A Schur complement for hard-core bosons on two tetrahedra that share a corner

The bonds ⟨ij⟩ are 1–2, 1–3, 1–4, 2–3, 2–4, 3–4, 4–5, 4–6, 4–7, 5–6, 5–7, 6–7. N bosons, at most one to a site, have H = Σ [V nᵢnⱼ − t(bᵢ†bⱼ + bⱼ†bᵢ)]. Enclose the lowest eigenvalue E₀ for
  (a) N = 4; t = 1; V = 8 on 1–2, 1–3, 2–3, 5–6, 5–7, 6–7 and −1 elsewhere
  (b) N = 4; t = 1; V = 8
  (c) N = 4; t = 3 on 1–2, 1–3, 2–3, 5–6, 5–7, 6–7 and 1 elsewhere; V = 2

Bounds, including intermediate ones, are rounded outwards (lower ones down, upper ones up). Percentages come from the rounded numbers as printed.

(a) No off-diagonal element is positive, so by Perron–Frobenius some ground state is nonnegative and has every symmetry. Up to the site permutations (1 5 2 6 3 7) and (1 2), the amplitudes (with their weights) are ψ₁ on 1111000 (2), ψ₂ on 1110100 (6), ψ₃ on 1101100 (18), ψ₄ on 1100110 (9). The weight w counts the configurations that share an amplitude. H is symmetric for the squared norm Σ wψ², and ⟨H⟩ = Σ wψ(Hψ)/Σ wψ². On the amplitudes, H acts as
  (Hψ)₁ = 21ψ₁ − 3ψ₂
  (Hψ)₂ = −ψ₁ + 22ψ₂ − 3ψ₃
  (Hψ)₃ = −ψ₂ + ψ₃ − 2ψ₄
  (Hψ)₄ = −4ψ₃ + 12ψ₄

Single out ψ₃, which has the lowest diagonal entry. Call its index a, and write Hₐₖ for the coefficient of ψₖ in (Hψ)ₐ. The block Q of the other amplitudes has no positive off-diagonal element. So for any positive vector u, it exceeds the diagonal matrix of the ratios dₖ = (Qu)ₖ/uₖ by a sum of squares. Eliminating those amplitudes then proves H ≥ E, if E is below every dₖ and Σₖ HₐₖHₖₐ/(dₖ − E) ≤ Hₐₐ − E. With u = (1, …, 1) the ratios are 18, 21, 12, and E = 0.17 passes:
  3/(21 − 0.17) + 8/(12 − 0.17) ≤ 0.8203 ≤ 1 − 0.17 = 0.83.

With u = (1, 2, 4) the ratios are 15, 43/2, 12, and E = 0.18 passes:
  3/(43/2 − 0.18) + 8/(12 − 0.18) ≤ 0.8176 ≤ 1 − 0.18 = 0.82.

For an upper bound, ψ = (0, 2, 14, 5) has Hψ = (−6, 2, 2, 4) and ⟨H⟩ = (24 + 504 + 180)/(24 + 3528 + 225) = 236/1259 ≤ 0.1875. Second-order perturbation theory, Hₐₐ − Σₖ HₐₖHₖₐ/(Hₖₖ − Hₐₐ), gives 1 − 1/7 − 8/11 ≈ 0.130, provably too low.

Hence 0.18 ≤ E₀ ≤ 0.1875, a gap of 0.16% of the trial energy's depth below the best unsymmetrized configuration (at 5). Numerically (uncertified) E₀ ≈ 0.18449, so the lower bound has 60% of the slack.

(b) Now
  (Hψ)₁ = 48ψ₁ − 3ψ₂
  (Hψ)₂ = −ψ₁ + 22ψ₂ − 3ψ₃
  (Hψ)₃ = −ψ₂ + 28ψ₃ − 2ψ₄
  (Hψ)₄ = −4ψ₃ + 12ψ₄

Single out ψ₄. With u = (1, …, 1) the ratios are 45, 18, 27, and E = 11.48 passes:
  8/(27 − 11.48) ≤ 0.5155 ≤ 12 − 11.48 = 0.52.

With u = (1, 1, 2) the ratios are 45, 15, 55/2, and E = 11.5 passes:
  8/(55/2 − 11.5) ≤ 0.5000 ≤ 12 − 11.5 = 0.5.

For an upper bound, ψ = (0, 1, 3, 23) has Hψ = (−3, 13, 37, 264) and ⟨H⟩ = (78 + 1998 + 54648)/(6 + 162 + 4761) ≤ 11.5083. Second-order perturbation theory gives 12 − 1/2 = 11.5, within the bounds.

Hence 11.5 ≤ E₀ ≤ 11.5083, a gap of 0.18% of the trial energy's depth below the best unsymmetrized configuration (at 16). Numerically E₀ ≈ 11.50634, so the lower bound has 76% of the slack.

(c) Now
  (Hψ)₁ = 12ψ₁ − 3ψ₂
  (Hψ)₂ = −ψ₁ − 3ψ₃
  (Hψ)₃ = −ψ₂ − 4ψ₃ − 2ψ₄
  (Hψ)₄ = −4ψ₃ − 8ψ₄

Single out ψ₄. With u = (1, …, 1) the ratios are 9, −4, −5, and E = −9.71 passes:
  8/(−5 + 9.71) ≤ 1.6986 ≤ −8 + 9.71 = 1.71.

With u = (1, 1, 2) the ratios are 9, −7, −9/2, and E = −9.58 passes:
  8/(−9/2 + 9.58) ≤ 1.5749 ≤ −8 + 9.58 = 1.58.

For an upper bound, ψ = (0, 1, 3, 8) has Hψ = (−3, −9, −29, −76) and ⟨H⟩ = (−54 − 1566 − 5472)/(6 + 162 + 576) = −591/62 ≤ −9.5322. Second-order perturbation theory gives −8 − 2 = −10, provably too low.

Hence −9.58 ≤ E₀ ≤ −9.5322, a gap of 0.35% of the trial energy's depth below the best unsymmetrized configuration (at 4). Numerically E₀ ≈ −9.5341, so the lower bound has 96% of the slack.